The head of the 3 ← 0 band of ⁸⁵Rb²⁹Si

For the ⁴Σ⁻ state of ⁸⁵Rb²⁹Si, with electron spin ignored, let ρ = r/(3.215 Å) > 0 be the scaled bond length and z = 1 − 1/ρ. At rotational quantum number J, in cm⁻¹,

H_J = 0.07549(−d²/dρ² + J(J + 1)/ρ²) + V, V = 101500z² − 106000z³ − 102000z⁴ − 179000z⁵ + 3700000z⁶.

The constant B = 0.07549 belongs to the reduced mass 21.604 u. V was fitted to CCSD(T)/def2-TZVPP energies from 2.90 to 3.80 Å (rms error 0.6 cm⁻¹ about its unrounded minimum) and made to keep a single well outside that range; the rounded numbers define H_J.

Its eigenvalues are E(v, J), v = 0, 1, …. The R branch has lines R(J) = E(3, J + 1) − E(0, J). Find a J at which they stop rising and turn back, and prove it. All claims are about this model, not about experiment.

Bounds, including derived ones, are rounded outwards (lower ones down, upper ones up). Widths come from the rounded bounds, not all of which are printed.

An uncertified grid solution has rotational constants B₀ = 0.075290 and B₃ = 0.074077. With m = J + 1 the lines are then near 516.62 + 0.149367m − 0.001213m², highest at J ≈ 60.6. The centrifugal term −4Dm³, with D = 0.07549²/101500 = 5.61×10⁻⁸, moves this to 59.6, and the grid's own lines peak at J = 59. A proof needs opposite signs for

R(59) − R(58) = E(3, 60) − E(3, 59) − E(0, 59) + E(0, 58),
R(60) − R(59) = E(3, 61) − E(3, 60) − E(0, 60) + E(0, 59).

Upper bounds alone decide neither. Sharp lower bounds up to v = 3 need a rough one on v = 4. Sturm's theorem gives V ≥ 79900z² on z < 1. This Kratzer potential has the exact levels 79900·(1 − g/n²), with g = 79900/0.07549 = 1058418.33 and n = v + ½ + √(g + (J + ½)²). Hence E(4, 58) ≥ 948.5 (n = 1034.956493), E(4, 59) ≥ 957.3 (n = 1035.013747), E(4, 60) ≥ 966.1 (n = 1035.071969) and E(4, 61) ≥ 975.2 (n = 1035.131158).

At J = 60, the 4 functions ρ^(1145.3 + k) exp(−1135ρ), k = 0, 1, 2, 3, have Ritz values θ = 362.15501, 534.34740, 705.13153, 874.54838, rounded up. The residuals (H − θᵢ)φᵢ of the Ritz vectors have the Gram matrix

G ≈ [0.5844754, −3.616010, 0.1790476, 0.4100450; −3.616010, 22.76073, −5.474345, 1.106443; 0.1790476, −5.474345, 57.89283, −14.32595; 0.4100450, 1.106443, −14.32595, 113.0904].

The distances to 966.1 are d = 603.9450, 431.7526, 260.9685, 91.55162. Lehmann's lower bounds are the eigenvalues of the matrix form of Temple's formula,

θᵢδᵢⱼ − Gᵢⱼ/√(dᵢdⱼ) ≈ [362.15404, 0.00708, −0.00045, −0.00174; 0.00708, 534.29468, 0.01631, −0.00557; −0.00045, 0.01631, 704.90969, 0.09268; −0.00174, −0.00557, 0.09268, 873.31312],

namely E(0, 60) ≥ 362.15403, E(1, 60) ≥ 534.29467, E(2, 60) ≥ 704.90963 and E(3, 60) ≥ 873.31316.

The table's first two rows take their upper bounds from ρ^1145.3 to ρ^1148.3, times exp(−1135ρ), and each later row adds one power at either end. Widths of enclosures are relative to 2B = 0.15098, the spacing of lines near the band's origin. Bounds that are not printed are kept to 7 decimals. Lehmann's times leave out optimizing the Kratzer potential and the exponents.

lower bounds | width of E(0, 60) | width of E(3, 60) | R(59) − R(58) | R(60) − R(59) | time
Kratzer | 6350% | 40500% | [−71, 71] | [−71, 71] | 300 ms
Lehmann, 4 functions | 0.65% | 818% | [−1.3, 1.3] | [−1.3, 1.3] | 30 ms
Lehmann, 6 functions | 0.0019% | 801% | [−1.3, 1.3] | [−1.3, 1.3] | 30 ms
Lehmann, 8 functions | 6.6×10⁻⁵% | 1.0% | [0.0007, 0.0039] | [−0.0018, 0.0014] | 30 ms
Lehmann, 10 functions | 6.6×10⁻⁵% | 0.029% | [0.002249, 0.002333] | [−0.000280, −0.000188] | 40 ms
Lehmann, 12 functions | 6.6×10⁻⁵% | 0.00060% | [0.0022917, 0.0022937] | [−0.0002332, −0.0002312] | 50 ms
Lehmann, 14 functions | 6.6×10⁻⁵% | 6.6×10⁻⁵% | [0.0022925, 0.0022929] | [−0.0002323, −0.0002319] | 60 ms

Both signs are first decided with 10 functions. The last row gives

J | E(0, J) | E(3, J + 1) | R(J)
58 | [344.3300394, 344.3300395] | [865.4871887, 865.4871888] | [521.1571492, 521.1571494]
59 | [353.1680045, 353.1680046] | [874.3274465, 874.3274466] | [521.1594419, 521.1594421]
60 | [362.1541583, 362.1541584] | [883.3133682, 883.3133683] | [521.1592098, 521.1592100]

So the R branch of ⁸⁵Rb²⁹Si turns back at J = 59, about 4.54 cm⁻¹ above the band's origin. The rigid estimate 60.6 is 2 lines too late, and the corrected one, 59.6, is 1 line too late.

Gaps and ratios use the printed bounds unless stated. Intermediate decimals and uncertified values are each rounded from full precision, but the formula for the lines and both estimates of J use the printed constants.